Twelve impenetrable particles of unequal masses

Point particles of masses 2, 1, 2, 6, 2, 1, 2, 1, 1, 1, 6 and 6 keep that order in a hard box of length 1. H = −Σ(1/mᵢ)∂ᵢ², and ψ vanishes at every contact, so this is a billiard in a 12-simplex. Bound its ground energy E, in units of π².

Bounds are rounded outwards (lower ones down, upper ones up). Percentages come from the printed bounds.

Equal masses m are free fermions with E = 650/m, and adding mass lowers E, so 325/3 ≤ E ≤ 650.

Let s₀, …, s₁₂ be the gaps. Their product φ is positive, and its local energy Hφ/φ, whose minimum is a lower bound (Barta), is 1/(s₀s₁) + 2/(s₁s₂) + 1/(s₂s₃) + 1/(3s₃s₄) + 1/(s₄s₅) + 2/(s₅s₆) + 1/(s₆s₇) + 2/(s₇s₈) + 2/(s₈s₉) + 2/(s₉s₁₀) + 1/(3s₁₀s₁₁) + 1/(3s₁₁s₁₂). Apply AM–GM with the weights (7, 7, 6, 3, 5, 8, 4, 7, 6, 8, 2, 5)/68. The resulting monomial is least at s = (7, 14, 13, 9, 8, 13, 12, 11, 13, 14, 10, 7, 5)/136, so π²E ≥ 8×68³/(5⁵·6⁶·7²⁸·8²⁸·9⁹·10¹⁵·11¹¹·12²⁰·13³⁹·14³⁵·18³·30⁵)^(1/68), or E ≥ 219.2.

Dropping the kinetic energy of every (k + 1)-th particle turns it into a wall that may stand anywhere. A block between walls costs e/length², and by Hölder the blocks together cost at least (Σ∛e)³. Unequal blocks are triangles and tetrahedra, certified by finite elements. Their e and all cube roots are rounded down.

k | frozen particles | blocks' masses and e | cost
1 | 1, 3, 5, 7, 9, 11 | (1) 1; (6) 1/6; (1) 1; (1) 1; (1) 1; (6) 1/6 | (1 + 0.550 + 1 + 1 + 1 + 0.550)³ ≥ 132.6
1 | 2, 4, 6, 8, 10, 12 | (2) 1/2; (2) 1/2; (2) 1/2; (2) 1/2; (1) 1; (6) 1/6 | (0.793 + 0.793 + 0.793 + 0.793 + 1 + 0.550)³ ≥ 105.2
2 | 1, 4, 7, 10 | (1, 2) 3.643; (2, 1) 3.643; (1, 1) 5; (6, 6) 5/6 | (1.538 + 1.538 + 1.709 + 0.941)³ ≥ 187.7
2 | 2, 5, 8, 11 | (2) 1/2; (2, 6) 1.555; (1, 2) 3.643; (1, 1) 5; (6) 1/6 | (0.793 + 1.158 + 1.538 + 1.709 + 0.550)³ ≥ 189.9
2 | 3, 6, 9, 12 | (2, 1) 3.643; (6, 2) 1.555; (2, 1) 3.643; (1, 6) 2.475 | (1.538 + 1.158 + 1.538 + 1.352)³ ≥ 174.3
3 | 1, 5, 9 | (1, 2, 6) 6.832; (1, 2, 1) 11.72; (1, 6, 6) 5.220 | (1.897 + 2.271 + 1.734)³ ≥ 205.5
3 | 2, 6, 10 | (2) 1/2; (2, 6, 2) 5.418; (2, 1, 1) 11.25; (6, 6) 5/6 | (0.793 + 1.756 + 2.240 + 0.941)³ ≥ 188.1
3 | 3, 7, 11 | (2, 1) 3.643; (6, 2, 1) 6.832; (1, 1, 1) 14; (6) 1/6 | (1.538 + 1.897 + 2.410 + 0.550)³ ≥ 261.5
3 | 4, 8, 12 | (2, 1, 2) 8.892; (2, 1, 2) 8.892; (1, 1, 6) 8.718 | (2.071 + 2.071 + 2.058)³ ≥ 238.3

Each particle moves in k of its k + 1 rows, so E ≥ 132.6 + 105.2 ≥ 237.8, E ≥ (187.7 + 189.9 + 174.3)/2 ≥ 275.9 and E ≥ (205.5 + 188.1 + 261.5 + 238.3)/3 ≥ 297.8. From above, try Πsᵃ, with a power a for each gap.

gap | adjacent Σ1/m | a | Σ(1/m)/(2a − 1) | mean s
s₀ | 1/2 | 5/4 | 1/3 | 3.5/53 = 0.066
s₁ | 1/2 + 1 = 3/2 | 7/4 | 3/5 | 4.5/53 = 0.085
s₂ | 1 + 1/2 = 3/2 | 7/4 | 3/5 | 4.5/53 = 0.085
s₃ | 1/2 + 1/6 = 2/3 | 5/4 | 4/9 | 3.5/53 = 0.066
s₄ | 1/6 + 1/2 = 2/3 | 5/4 | 4/9 | 3.5/53 = 0.066
s₅ | 1/2 + 1 = 3/2 | 7/4 | 3/5 | 4.5/53 = 0.085
s₆ | 1 + 1/2 = 3/2 | 7/4 | 3/5 | 4.5/53 = 0.085
s₇ | 1/2 + 1 = 3/2 | 7/4 | 3/5 | 4.5/53 = 0.085
s₈ | 1 + 1 = 2 | 2 | 2/3 | 5/53 = 0.094
s₉ | 1 + 1 = 2 | 2 | 2/3 | 5/53 = 0.094
s₁₀ | 1 + 1/6 = 7/6 | 3/2 | 7/12 | 4/53 = 0.075
s₁₁ | 1/6 + 1/6 = 1/3 | 1 | 1/3 | 3/53 = 0.057
s₁₂ | 1/6 | 1 | 1/6 | 3/53 = 0.057

With Σ(2a + 1) = 53 and the fourth column's sum, Dirichlet's integral gives π²E ≤ 52×51×(239/36)/4. A polynomial factor improves on it:

degree | terms | E ≤ | excess over 297.8 | time
0 | 1 | 446.0 | 50% | 9 ms
1 | 13 | 438.9 | 47% | 10 ms
2 | 91 | 408.6 | 37% | 20 ms
3 | 455 | 397.7 | 34% | 0.5 s

So 297.8 ≤ E ≤ 397.7, where the lower bound is that of k = 3. The last trial state has the mean gaps (0.061, 0.086, 0.087, 0.066, 0.066, 0.087, 0.087, 0.088, 0.097, 0.097, 0.079, 0.054, 0.045).